Casimir inequalities for a spin-1 Heisenberg strip with three sites, two triangles and one square per cell

Each cell n ∈ ℤ has spins aₙ, bₙ and cₙ of length 1 (ħ = 1), and

H = Σₙ [3 (aₙ·bₙ + bₙ·cₙ₊₁) + 4 (aₙ·cₙ + aₙ·aₙ₊₁ + cₙ·aₙ₊₁ + cₙ·bₙ₊₁)].

Bound the ground-state energy per cell, e, in exact rationals by adding angular momenta.

Bounds and percentage ranges are rounded outwards (lower ends down, upper ends up). The gap and percentages come from the printed bounds.

Averaged over n, let x = ⟨aₙ·bₙ⟩, y = ⟨aₙ·cₙ⟩, z = ⟨aₙ·aₙ₊₁⟩, u = ⟨bₙ·cₙ₊₁⟩, v = ⟨cₙ·aₙ₊₁⟩ and w = ⟨cₙ·bₙ₊₁⟩, so that e = 3x + 4y + 4z + 3u + 4v + 4w. A block here is two groups of spins, with one coupling inside each and one between them. The pairs in a group of total length A add up to [A(A + 1) − Σs(s + 1)]/2, and groups of lengths A ≥ B have a scalar product in [−B(A + 1), AB]. A block's lowest level is a linear inequality on the means, and a linear program combines these.

Single bonds give x ≥ −2, y ≥ −2, z ≥ −2, u ≥ −2, v ≥ −2 and w ≥ −2, so e ≥ −6 − 8 − 8 − 6 − 8 − 8 = −44.

Blocks of three spins:
- With c₁ + a₂ of length 0, 1 or 2, 2 b₂·(c₁ + a₂) + c₁·a₂ is at least 0 − 2 = −2, −4 − 1 = −5 or −6 + 1 = −5, so 2x + v + 2w ≥ −5 (the last optimum had −10).
- (a₁ + c₁ + a₂)² ≥ 0 puts its three pairs' sum at or above (0 − 3×2)/2, so y + z + v ≥ −3 (was −6).
- With c₁ + a₂ of length 0, 1 or 2, 2 a₁·(c₁ + a₂) + c₁·a₂ is at least 0 − 2 = −2, −4 − 1 = −5 or −6 + 1 = −5, so 2y + 2z + v ≥ −5 (was −10).
- c₂·(b₁ + b₃) ≥ −1×(2 + 1), so u + w ≥ −3 (was −4).
Then e = (3/2)(2x + v + 2w) + (y + z + v) + (3/2)(2y + 2z + v) + 2u + (u + w) ≥ −15/2 − 3 − 15/2 − 4 − 3 = −25. An optimal point is x = −1, y = −1, z = −1, u = −2, v = −1, w = −1.

Blocks of up to four spins:
- With c₁ + a₂ of length 0, 1 or 2, 2 (a₁ + b₂)·(c₁ + a₂) + 3 c₁·a₂ is at least 0 − 6 = −6, −6 − 3 = −9 or −12 + 3 = −9, so 2x + 2y + 2z + 3v + 2w ≥ −9 (was −11).
- b₁·(a₁ + c₂) ≥ −1×(2 + 1), so x + u ≥ −3.
Then e = (2x + 2y + 2z + 3v + 2w) + (x + u) + (2y + 2z + v) + 2(u + w) ≥ −9 − 3 − 5 − 6 = −23. An optimal point is x = −1, y = −1, z = −3/2, u = −2, v = 0, w = −1. Such blocks of five or six gain nothing in x, y, z, u, v and w alone.

Bring in the uncoupled p = ⟨aₙ·cₙ₊₁⟩ and q = ⟨aₙ·aₙ₊₂⟩, which must cancel in the end:
- With a₁ + c₂ + a₃ of length 0, 1, 2 or 3, 3 a₂·(a₁ + c₂ + a₃) + a₁·c₂ + a₁·a₃ + c₂·a₃ is at least 0 − 3 = −3, −6 − 2 = −8, −9 + 0 = −9 or −12 + 3 = −9, so 3y + 6z + v + p + q ≥ −9.
- c₂·(b₁ + a₂) ≥ −1×(2 + 1), so y + u ≥ −3.
- With c₂ + a₃ of length 0, 1 or 2, −2 a₁·(c₂ + a₃) + c₂·a₃ is at least 0 − 2 = −2, −2 − 1 = −3 or −4 + 1 = −3, so v − 2p − 2q ≥ −3.
Then e = (6/5)(2x + 2y + 2z + 3v + 2w) + (3/5)(x + u) + (4/15)(3y + 6z + v + p + q) + (4/5)(y + u) + (8/5)(u + w) + (2/15)(v − 2p − 2q) ≥ −54/5 − 9/5 − 12/5 − 12/5 − 24/5 − 2/5 = −113/5 = −22.6. An optimal point is x = −1, y = −1, z = −6/5, u = −2, v = −1/5, w = −1, p = 1, q = 2/5.

All two-group blocks of up to six among nine consecutive spins (ordered a₁, b₁, c₁, a₂, …), with 24 unknowns, give e ≥ −20.2988 from 16 inequalities, a separate certificate that is not printed. The uncoupled p and q were picked with hindsight, by trying subsets of the means in this program's certificate.

From above, take products of blocks in which two groups at full length are coupled to their least total spin. The projection theorem gives the moments, and a bond between blocks has their product. Periods of 1, 2 and 3 cells were searched.
- Single spins, repeated every two cells: point a₁, b₂, c₂ up and b₁, c₁, a₂ down. Then x = −1, y = −1, z = −1, u = −1, v = 1 and w = −1, so e ≤ −14.
- Pairs: nothing lower was found.
- Up to four spins, repeated every two cells: couple a₁ + b₂ (spin 2) with c₁ to total spin 1, pointing up, so that, for example, ⟨a₁·c₁⟩ = −3/2, ⟨aᶻ₁⟩ = 3/4 and ⟨cᶻ₁⟩ = −1/2; likewise a₂ + b₃ with c₂, pointing down. Then x = −9/16, y = −3/2, z = −9/16, u = −3/8, v = 3/8 and w = −3/2, so e ≤ −249/16 = −15.5625.

Numerically, weighted clusters of 8 spins certify e ≥ −19.864 (0.4 s for the best cluster tried), and a matrix-product state of bond dimension 32 certifies e ≤ −18.470 (2 s). The gap between the rational bounds −20.2988 (from all two-group blocks) and −249/16 is 4.74, about 26% of |e| ≈ 18.470. By the numerical bounds, the rational lower bound's own error is 9 to 39% of that gap.

The matrix-product state has x = −1.048, y = −1.251, z = −1.118, u = −1.197, v = 0.734, w = −1.299, p = 0.800 and q = 0.683 (uncertified). Its excess over −113/5, which includes its own error, is the sum of each inequality's slack times its multiplier:

inequality | slack | multiplier | product
2x + 2y + 2z + 3v + 2w ≥ −9 | 1.770 | 6/5 | 2.124
x + u ≥ −3 | 0.755 | 3/5 | 0.453
3y + 6z + v + p + q ≥ −9 | 0.756 | 4/15 | 0.202
y + u ≥ −3 | 0.552 | 4/5 | 0.442
u + w ≥ −3 | 0.504 | 8/5 | 0.806
v − 2p − 2q ≥ −3 | 0.768 | 2/15 | 0.102

These products, from the rounded means, add up to 4.129.

With coupling J on the y, z, v and w bonds, e = 3x + Jy + Jz + 3u + Jv + Jw. Leaving out the uncoupled pairs, the inequalities above give:

J | optimal x, y, z, u, v, w | e ≥
0 to 6 | −1, −1, −3/2, −2, 0, −1 | −9 − (7/2)J
6 to 12 | 1, −1, −1, −1, −1, −2 | −5J